Spectral gap of a quantum graph with 13 vertices and 20 wires

The wires are AH, BC, BF, CH, CK, DE, DG, EF, EJ, FL, GJ, HJ of length 1; AB, AD, BI, EH, GI, HI, IK, KM of length 3. The Hamiltonian is −d²/dx², with ψ continuous and outgoing slopes that add up to zero at each vertex, so λ₁ = 0. Bound the gap λ₂. Which wire's length matters most?

Bounds are rounded outwards (lower ones down, upper ones up). Percentages and ratios come from the printed bounds.

Cutting FL or KM disconnects the graph, so rearrangement compares it only with an interval of the same length 36 (Nicaise): λ₂ ≥ π²/1296 ≥ 0.00761.

From above, take ψ linear on each wire, with A = −2, B = −1, C = 1, D = −3, E = −2, F = −2, G = −2, H = −1, I = 1, J = −2, K = 5, L = −2, M = 12.

wire | ℓ | ∫ψ′² | ∫ψ | ∫ψ²
AB | 3 | 1/3 | −9/2 | 7
AD | 3 | 1/3 | −15/2 | 19
AH | 1 | 1 | −3/2 | 7/3
BC | 1 | 4 | 0 | 1/3
BF | 1 | 1 | −3/2 | 7/3
BI | 3 | 4/3 | 0 | 1
CH | 1 | 4 | 0 | 1/3
CK | 1 | 16 | 3 | 31/3
DE | 1 | 1 | −5/2 | 19/3
DG | 1 | 1 | −5/2 | 19/3
EF | 1 | 0 | −2 | 4
EH | 3 | 1/3 | −9/2 | 7
EJ | 1 | 0 | −2 | 4
FL | 1 | 0 | −2 | 4
GI | 3 | 3 | −3/2 | 3
GJ | 1 | 0 | −2 | 4
HI | 3 | 4/3 | 0 | 1
HJ | 1 | 1 | −3/2 | 7/3
IK | 3 | 16/3 | 9 | 31
KM | 3 | 49/3 | 51/2 | 229
all | 36 | 172/3 | 2 | 1034/3

With its mean removed, λ₂ ≤ (172/3)/(1034/3 − 2²/36) = 516/3101 ≤ 0.1664.

On all such functions, ∫ψ′² − 0.15∫ψ² has the diagonal (1.317, 2.267, 2.85, 2.083, 3.033, 2.85, 2.083, 3.217, 0.7333, 2.85, 1.317, 0.95, 0.1833) and the off-diagonals −1.025 for ℓ = 1 and −0.4083 for ℓ = 3. Of its pivots 1.32, 2.14, 2.36, 1.95, 2.49, 1.80, 1.39, 1.19, −0.096, 30.1, 1.16, 0.577, 0.026, one is negative, so these functions' gap exceeds 0.15. The rest of a general ψ vanishes at the vertices, adds its energy without a cross term, and costs at least π²/9. By Cauchy–Schwarz, 1/λ₂ ≤ 1/0.15 + 9/π², so λ₂ ≥ 0.1319. Dividing the wires into equal elements, the same two arguments give:

length | nodes | lower | upper | width/upper | time
1 | 29 | 0.1455 | 0.1478 | 1.6% | 2 ms
1/2 | 65 | 0.14589 | 0.14644 | 0.38% | 4 ms
1/4 | 137 | 0.14596 | 0.14610 | 0.096% | 10 ms
1/8 | 281 | 0.145982 | 0.146017 | 0.024% | 60 ms

On a wire of length ℓ, a solution of energy k² is fixed by its end values, which allows an exact count. The number of levels below k² is Σ⌊kℓ/π⌋ plus the number of negative Gaussian pivots of the vertex matrix with diagonal Σ cot kℓ and off-diagonals −1/sin kℓ.

Here every kℓ is below π, so only the pivots count.

k | pivots, A to M | count
0.38208 | 3.39, 5.53, 6.16, 5.05, 6.49, 4.68, 3.58, 2.84, −0.758, 31.0, 2.90, 1.48, 2.7×10⁻⁵ | 1
0.38209 | 3.39, 5.53, 6.16, 5.05, 6.49, 4.68, 3.58, 2.84, −0.759, 31.0, 2.90, 1.48, −3.1×10⁻⁵ | 2

The count alone gives 0.1459851 ≤ λ₂ ≤ 0.1459928, and its lower bound is 19 times the first one.

Shortening a wire cannot lower λ₂. Here each in turn loses a length of 1/2.

wire | trial ψ at its vertices | new λ₂ ≥ | new λ₂ ≤ | change of midpoint
KM | 5, 12 | 0.17233 | 0.17234 | +18%
CK | 1, 5 | 0.16899 | 0.16900 | +16%
IK | 1, 5 | 0.15095 | 0.15096 | +3.4%
GI | −2, 1 | 0.14741 | 0.14742 | +0.98%
BC | −1, 1 | 0.15005 | 0.15006 | +2.8%
BI | −1, 1 | 0.14616 | 0.14617 | +0.12%
CH | 1, −1 | 0.15408 | 0.15409 | +5.5%
HI | −1, 1 | 0.14649 | 0.14650 | +0.35%
AB | −2, −1 | 0.14672 | 0.14673 | +0.50%
AD | −2, −3 | 0.14740 | 0.14741 | +0.97%
AH | −2, −1 | 0.14727 | 0.14728 | +0.88%
BF | −1, −2 | 0.14800 | 0.14801 | +1.4%
DE | −3, −2 | 0.14730 | 0.14731 | +0.90%
DG | −3, −2 | 0.14737 | 0.14738 | +0.95%
EH | −2, −1 | 0.14699 | 0.14700 | +0.69%
HJ | −1, −2 | 0.14764 | 0.14765 | +1.1%
EF | −2, −2 | 0.14736 | 0.14737 | +0.94%
EJ | −2, −2 | 0.14702 | 0.14703 | +0.71%
FL | −2, −2 | 0.14654 | 0.14655 | +0.38%
GJ | −2, −2 | 0.14689 | 0.14690 | +0.62%

Among these, the largest rise is 18%, for KM.